Closed-walk bounds for the Γ-matrix Kitaev model on a bond-depleted square lattice, K = (1, 2, 3, 2)

Spins 3/2, each with five anticommuting Hermitian matrices Γ that square to 1, sit on an infinite square lattice with 1/4 of its bonds removed. Its 2D cell has six sites (A1, A2, B1, B2, C1, C2), and B2(−1,0) is B2 shifted by (−1,0) cells. Each cell's nine bonds form four symmetry classes:
class 1, K₁ = 1: B1–B2, B1–B2(−1,0) (making chains)
class 2, K₂ = 2: A1–C2, A1–C2(−1,0), A2–C1, A2–C1(1,0) (making chains)
class 3, K₃ = 3: A1–B1, A2–B2(0,1) (making dimers)
class 4, K₄ = 2: A1–A2 (making dimers)
A site uses a different Γ for each of its bonds in H = Σ K ΓᵢΓⱼ. Bound the ground-state energy per site, e, without assuming a flux sector.

Bounds are rounded outwards (lower ones down, upper ones up), and any percentage after “over” down. Gaps come from the printed bounds.

Kitaev's mapping turns H into free Majorana fermions with conserved bond signs uᵢⱼ = −uⱼᵢ = ±1. For the best signs, e = −⟨|ε|⟩/2, averaged over the eigenvalues ε of Mᵢⱼ = iKuᵢⱼ. Row sums show |ε| ≤ 9. The moments μₙ = ⟨εⁿ⟩ count closed walks, and odd loops cancel against their reverses. Let w₁, w₂, w₃, w₄, w₅, w₆, w₇ be the mean product of iu around these loops, from −1 (π flux) to 1:
w₁: A1–B1–B2–B1(1,0)–A1(1,0)–C2, two hexagons a cell
w₂: A1–A2–C1(1,0)–A2(1,0)–A1(1,0)–C2, one hexagon a cell
w₃: A1–A2–C1(1,0)–A2(1,0)–A1(1,0)–B1(1,0)–B2–B1, two octagons a cell
w₄: A1–B1–B2(−1,0)–A2(−1,−1)–C1(0,−1)–A2(0,−1)–B2–B1(1,0)–A1(1,0)–C2, two decagons a cell
w₅: A1–A2–C1(1,0)–A2(1,0)–C1(2,0)–A2(2,0)–A1(2,0)–C2(1,0)–A1(1,0)–C2, one decagon a cell
w₆: A1–A2–B2(0,1)–B1(1,1)–B2(1,1)–A2(1,0)–A1(1,0)–B1(1,0)–B2–B1, one decagon a cell
w₇: A1–B1–B2–B1(1,0)–B2(1,0)–B1(2,0)–A1(2,0)–C2(1,0)–A1(1,0)–C2, two decagons a cell
With ΣK² = 21 at A1, 11 at B1 and 8 at C1,
  μ₂ = 40/3
  μ₄ = 336
  μ₆ = 29056/3 + 144w₁ + 128w₂
  μ₈ = 894272/3 + 10560w₁ + (38912/3)w₂ + 768w₃
  μ₁₀ = 9522360 + 567600w₁ + (2510080/3)w₂ + 85440w₃ + 8640w₄ + (10240/3)w₅ + 1080w₆ + 960w₇

Cauchy–Schwarz gives e ≥ −√μ₂/2 ≥ −1.8258. An even polynomial that touches t = |ε| from above at 2 and 11/2 uses more:
  130196 + 46533t² − 1272t⁴ + 16t⁶ − 148500t = (t − 2)²(2t − 11)²(269 + 60t + 4t²) ≥ 0.
Averaging gives 148500⟨|ε|⟩ ≤ 1434628/3 + 2304w₁ + 2048w₂, which is at most 1447684/3, at w₁ = 1 and w₂ = 1. So e ≥ −361921/222750 > −1.6248.

For a trial sector, take u = 1 along each bond as listed. Then w₁ = 1, w₂ = 1, w₃ = 1, w₄ = 1, w₅ = 1, w₆ = 1 and w₇ = 1, and this sector has μ₄ = 336 and μ₆ = 29872/3. Hölder's inequality gives e ≤ −√(μ₂³/μ₄)/2 ≤ −1.3280, and polynomials under |ε| of degree 8, 12, 16 and 60 give −1.4395, −1.4721, −1.4885 and −1.5192. An uncertified band sum is −1.5225.

Any even polynomial above |ε| on [0, 9] bounds e from below once every loop is given its worst flux. A linear program picks one of each degree, and Sturm's theorem checks it. The last two columns describe the uncertified optimum, and like the gap they use the loop relations.
degree | loop types | e ≥ | with loop relations | relative gap to −1.5192 | touches at t | w₁, w₂, w₃, w₄
2 | 0 | −1.8258 | −1.8258 | 20% | 3.7 | –
4 | 0 | −1.7529 | −1.7529 | 15% | 3.3, 9.0 | –
6 | 2 | −1.6248 | −1.6248 | 7.0% | 2.0, 5.5 | 1, 1
8 | 3 | −1.6130 | −1.6119 | 6.1% | 1.9, 5.4, 9.0 | 1, 1, 1
10 | 7 | −1.5727 | −1.5723 | 3.5% | 1.3, 4.2, 5.9 | 1, 0.01, 0.01, 1
12 | 13 | −1.5688 | −1.5675 | 3.2% | 1.2, 4.1, 5.8, 9.0 | 1, 0.19, 0.19, 1
14 | 32 | −1.5559 | −1.5528 | 2.2% | 0.9, 3.5, 5.1, 6.2 | 1, 1, 1, 1
16 | 70 | −1.5547 | −1.5509 | 2.1% | 0.9, 3.4, 5.0, 6.2, 9.0 | 1, 1, 1, 1
18 | 204 | −1.5505 | −1.5433 | 1.6% | 0.8, 2.9, 4.4, 5.7, 6.3 | 1, 1, 1, 1
Loops of types 1 and 2 merge into one of type 3, whose sign is their product. That relation requires w₁ + w₂ − w₃ ≤ 1. Without the relations, the optimum at degree 8 has w₁ = 1, w₂ = 1 and w₃ = −1, which makes the left side 3.

The best lower bound is the table's entry for degree 18 with loop relations, from a separate polynomial that isn't printed. So −1.5433 ≤ e ≤ −1.5192. At degree 18 with the loop relations, w₁ ≤ −0.39 would force e ≥ −1.5189, so over 30% of those hexagons have zero flux. The 0.0241 between the bounds is too wide for this energy argument to fix the sign of w₁, w₂ or w₃. Only w₁, w₂ and w₃ were tested in this way.